Local-energy lower bounds in the S sector of charges −1, −1, +2 with masses 4, 1, 12

Particles 1, 2 and 3 have charges −1, −1, +2 and masses 4, 1, 12, and move in continuous space. With ħ = 1,
H = p₁²/8 + p₂²/2 + p₃²/24 − 2/r₁ − 2/r₂ + 1/r₁₂,
where r₁ and r₂ are measured from particle 3 and p₃ = −p₁ − p₂.
The S sector has L = 0 and even parity. Its continuum starts at E∞ = −6, the 1s energy of the pair (1, 3), whose reduced mass is 3. Bound the bottom E₁ of its spectrum from below without knowing any higher level, with gaps relative to the binding energy B = E∞ − E₁.

Bounds and the final range are rounded outwards (lower ends down, upper ends up). Gaps come from the printed numbers.

Barta's inequality. Take φ = exp(−S), which needn't be normalizable. Writing ψ = φf gives ⟨H⟩ = ∫ |φ|² Σᵢ|∇ᵢf|²/(2mᵢ) + ⟨Hφ/φ⟩, so E₁ is at least the infimum of the local energy Hφ/φ = V + Σᵢ(ΔᵢS − |∇ᵢS|²)/(2mᵢ). The poles of the potential V cancel if S's slope in each distance is exactly that pair's reduced mass times its attraction, here 3 × 2, (12/13) × 2 and −0.8 × 1. That gives S₀ = 6r₁ + (24/13)r₂ − 0.8r₁₂ and, with θᵢ the angle at particle i,
Hφ/φ = −536/65 + 1.2 cos θ₁ + (96/65) cos θ₂ − (12/13) cos θ₃.
This is least on a straight line, since a stationary triangle would need all three cosines' coefficients to share a strict sign. With particle 1, 2 or 3 in the middle it is −578/65, −614/65 or −302/65, so E₁ ≥ −614/65. Dropping the repulsion and p₃² gives −10, which is worse. From above, 126 Hylleraas terms give E₁ ≤ −6.5088, which sets the scale B ≈ 0.5088.

Cubic corrections. Take S = S₀ + P/(ℓ² + r₁² + r₂²) with ℓ = 1, where the cubic P leaves those slopes unchanged wherever two particles meet. Hφ/φ is concave in P, so the best P solves a convex problem. Its terms were dropped one at a time, always the one least missed on a sample of triangles. The table admits them in the reverse order, and gives the best bound so far:
term added | E₁ ≥ | gap/B
r₁₂² | −614/65 | 5.8
r₁³ | −614/65 | 5.8
r₂³ | −8.36 | 3.6
r₂(r₁² − r₁₂²) | −7.6 | 2.1
r₁(r₂² − r₁₂²) | −7.455 | 1.9
r₁₂³ | −7.374 | 1.7
[r₁r₂(r₁ + r₂ − r₁₂) + r₁₂(r₁² + r₂²)/2] | −7.114 | 1.2
r₂² | −7.114 | 1.2
r₁² | −7.078 | 1.1
r₁₂(r₁² − r₂²) | −7.074 | 1.1
With all the terms, ℓ = 0.2 gives −7.301, ℓ = 0.5 gives −7.123 and ℓ = 4 gives −7.61.

Certificates. Clearing denominators turns Hφ/φ − E into a polynomial of degree 11, and its Bernstein coefficients are checked to be nonnegative on boxes of size and shape that cover all triangles, however large. With P's coefficients rounded, which can cost a little,
P = 0.76r₁₂² − 1.6r₁³ − 1.4r₂³ proves E₁ ≥ −8.42;
P = 0.63r₁₂² − 1.1r₁³ − 0.61r₂³ − 0.49r₂(r₁² − r₁₂²) proves E₁ ≥ −7.61;
P = 0.667r₁₂² − 1.96r₁³ − 1.17r₂³ − 0.661r₁₂³ − 0.713r₁(r₂² − r₁₂²) − 1.07r₂(r₁² − r₁₂²) + 1.1[r₁r₂(r₁ + r₂ − r₁₂) + r₁₂(r₁² + r₂²)/2] proves E₁ ≥ −7.124. On a few triangles, the local energy of S₀ compares as follows with that for the last P, whose three parts use the unrounded slopes:
r₁, r₂, r₁₂ | Hφ/φ for S₀ | S's three slopes | V | terms linear in S | quadratic term | Hφ/φ
0.3, 0.6, 0.3 | −8.89 | 5.75, 1.28, −0.259 | −6.667 | 7.632 | −7.097 | −6.132
0.3, 0.6, 0.9 | −4.65 | 5.78, 1.57, 0.0169 | −8.889 | 8.533 | −6.198 | −6.554
0.3, 1.5, 1.2 | −8.89 | 5.96, 0.616, 0.368 | −7.17 | 7.33 | −6.20 | −6.04
0.6, 0.3, 0.3 | −9.45 | 4.86, 1.82, −0.303 | −6.67 | 8.04 | −6.70 | −5.33
0.9, 1.2, 1.5 | −6.34 | 4.94, 1.28, 0.236 | −3.22 | 2.37 | −5.40 | −6.25
1.2, 1.5, 0.3 | −8.89 | 5.04, 1.32, −0.427 | 0.33 | 0.70 | −5.83 | −4.80
1.5, 0.6, 1.2 | −8.20 | 3.88, 2.16, 0.114 | −3.83 | 4.72 | −5.51 | −4.62
1.8, 2.4, 3 | −6.34 | 4.79, 1.33, 0.146 | −1.61 | 1.03 | −5.04 | −5.62

What holds the cubic bound down at ℓ = 1. The dual optimum (uncertified) is a distribution over the triangles where Hφ/φ is least. Each row merges nearby triangles and shows the heaviest:
weight | r₁, r₂, r₁₂
54% | 0.37, 0.98, 1.18
24% | 0.014, 0.653, 0.639 (flat)
7% | 0.381, ≈ 0, 0.381 (flat)
7% | infinitely large, as 1.00 : 0.91 : 0.09 (flat)
3% | infinitely large, as 1.00 : 0.60 : 0.40 (flat)
2% | infinitely large, as 1.00 : 0.74 : 0.26 (flat)
3% | all others

Higher degrees. Take S = S₀ + P/(ℓ² + r₁² + r₂²)ⁿ, with P of degree 2n + 1 and ℓ from a coarse scan:
n | coefficients | ℓ | E₁ ≥ | gap/B | seconds
1 | 10 | 1 | −7.074 | 1.1 | 1
2 | 40 | 0.5 | −6.5585 | 0.098 | 8
3 | 98 | 0.3 | −6.5193 | 0.021 | 50
So −6.5193 ≤ E₁ ≤ −6.5088. The binding energy lies between 0.5088 and 0.5193.